Handy–Bessis bounds for the potential 0.25/r⁴ − 1/r + 2r⁴ (three dimensions, ℓ = 0)

A particle in three dimensions has H = ½p² + V(r), with V = 0.25/r⁴ − 1/r + 2r⁴ and ħ = m = 1. Its angular momentum is ℓ = 0. Bound the lowest level of this sector, E₀.

Bounds, including derived ones, are rounded outwards (lower ones down, upper ones up). Widths come from the printed numbers.

The reduced radial function u obeys −0.5u″ + Uu = Eu, with U = V, and vanishes at the origin faster than any power. The lowest state has no node, so μₜ = ∫rᵗu dr are the moments of a positive measure. For a test function h, (H − E)h = R with
  R = −0.5h″ + (2r⁴ − r⁻¹ + 0.25r⁻⁴ − E)h.
At E = E₀, ∫Ru dr = 0. Taking h = rᵗ for any integer t gives
  2μₜ₊₄ − Eμₜ − μₜ₋₁ − 0.5t(t − 1)μₜ₋₂ + 0.25μₜ₋₄ = 0
With μ₀ = 1, in terms of E, μ₁, μ₋₁, μ₂, μ₋₂, μ₃, μ₋₃ and μ₄,
  μ₋₄ = 4E + 4μ₋₁ − 8μ₄
  μ₋₅ = 4Eμ₋₁ + 4μ₋₂ − 8μ₃ + 4μ₋₃
  μ₅ = 0.5 + 0.5Eμ₁ − 0.125μ₋₃
  μ₋₆ = 48E + 48μ₋₁ − 8μ₂ + 4Eμ₋₂ + 4μ₋₃ − 96μ₄

Their Hankel matrix must be positive, also when weighted by r. Where that fails, some h has R > 0, which the integral above forbids at E₀. At E = 2,
  h = 300r² − 1370r + 1986 − 974r⁻¹ + 225r⁻² − 24r⁻³ + r⁻⁴
  h″ = 600 − 1948r⁻³ + 1350r⁻⁴ − 288r⁻⁵ + 20r⁻⁶
  R = 600r⁶ − 2740r⁵ + 3972r⁴ − 1948r³ − 150r² + 2392r − 2900 − 38r⁻¹ + 599r⁻² + 454.5r⁻³ − 156.5r⁻⁴ − 100.5r⁻⁵ + 46.25r⁻⁶ − 6r⁻⁷ + 0.25r⁻⁸
R is positive for r > 0, with minimum 5.0 at r ≈ 0.909. As h > 0 too, the local energy E + R/h exceeds E, and E₀ > 2 (Barta).
At E = 3.2,
  h = 300000r³ − 1200000r² + 1561000r − 718200 + 160000r⁻¹ − 17000r⁻² + 700r⁻³ + r⁻⁵
  h″ = 1800000r − 2400000 + 320000r⁻³ − 102000r⁻⁴ + 8400r⁻⁵ + 30r⁻⁷
  R = 600000r⁷ − 2400000r⁶ + 3122000r⁵ − 1436400r⁴ − 640000r³ + 3506000r² − 4693800r + 1937240 + 281202r⁻¹ − 405600r⁻² + 245010r⁻³ − 129250r⁻⁴ + 35796.8r⁻⁵ − 4251r⁻⁶ + 160r⁻⁷ + 0.25r⁻⁹
R is positive for r > 0, with minimum 820 at r ≈ 0.858. Also h > 0, so E₀ > 3.2.
At E = 14,
  h = 1000r³ − 7600r² + 24300r − 33460 + 18100r⁻¹ − 4670r⁻² + 620r⁻³ − 40r⁻⁴ + r⁻⁵
  h″ = 6000r − 15200 + 36200r⁻³ − 28020r⁻⁴ + 7440r⁻⁵ − 800r⁻⁶ + 30r⁻⁷
  R = 2000r⁷ − 15200r⁶ + 48600r⁵ − 66920r⁴ + 22200r³ + 96060r² − 334360r + 451660 − 219688r⁻¹ + 45380r⁻² − 16035r⁻³ + 5585r⁻⁴ + 831r⁻⁵ − 768.5r⁻⁶ + 140r⁻⁷ − 10r⁻⁸ + 0.25r⁻⁹
R is positive for r > 0, with minimum 42 at r ≈ 0.410. Here h changes sign at r ≈ 0.309 and 1.72. Kept only where h < 0, so that hR < 0, the test function is a trial state of energy below E, so E₀ < 14.
The table has the best bounds found as more moments are used, each with an exactly checked h. Diagonalization guides the search for E. The interval's width is relative to the first excitation energy in this sector, E₁ − E₀ ≈ 7.93.

moments | matrix size | E₀ | width | seconds
r⁻⁵ to r³ | 5 | ≥ −2.3 | — | 0.02
r⁻⁶ to r⁴ | 6 | ≥ 0.8 | — | 0.03
r⁻⁷ to r⁵ | 7 | ≥ 0.8 | — | 0.06
r⁻⁸ to r⁶ | 8 | [2.1, 250.0] | 31 | 0.1
r⁻⁹ to r⁷ | 9 | [3.4, 11.1] | 0.97 | 0.09
r⁻¹¹ to r⁹ | 11 | [3.65, 4.24] | 0.074 | 0.09
r⁻¹³ to r¹¹ | 13 | [3.948, 4.036] | 0.011 | 0.1
r⁻¹⁵ to r¹³ | 15 | [3.983, 3.996] | 0.0016 | 0.2
r⁻¹⁷ to r¹⁵ | 17 | [3.9870, 3.9891] | 2.6×10⁻⁴ | 0.3
r⁻²¹ to r¹⁹ | 21 | [3.98842, 3.988489] | 8.7×10⁻⁶ | 0.7

With moments from r⁻¹¹ to r⁹: without the matrix weighted by r, only E₀ ≥ 2.1 is found.

Let E* be the lowest level for ℓ = 1. With test functions h,
  R = −0.5h″ + (2r⁴ − r⁻¹ + r⁻² + 0.25r⁻⁴ − E)h
  2μₜ₊₄ − Eμₜ − μₜ₋₁ − 0.5(t + 1)(t − 2)μₜ₋₂ + 0.25μₜ₋₄ = 0
  μ₋₄ = 4E + 4μ₋₁ − 4μ₋₂ − 8μ₄
  μ₋₅ = 4Eμ₋₁ + 4μ₋₂ − 8μ₃
  μ₅ = 0.5 + 0.5Eμ₁ − 0.5μ₋₁ − 0.125μ₋₃
At E = 3,
  h = 400r² − 2100r + 3380 − 1600r⁻¹ + 340r⁻² − 30r⁻³ + r⁻⁴
  h″ = 800 − 3200r⁻³ + 2040r⁻⁴ − 360r⁻⁵ + 20r⁻⁶
  R = 800r⁶ − 4200r⁵ + 6760r⁴ − 3200r³ − 520r² + 5840r − 8038 − 680r⁻¹ + 4060r⁻² − 775r⁻³ + 192r⁻⁴ − 251r⁻⁵ + 76r⁻⁶ − 7.5r⁻⁷ + 0.25r⁻⁸
R is positive for r > 0, with minimum 23 at r ≈ 0.935. Also h > 0, so E* > 3.
Moments from r⁻²¹ to r¹⁹ put E* in [5.52069, 5.520787], and E* − E₀ in [1.532201, 1.532367].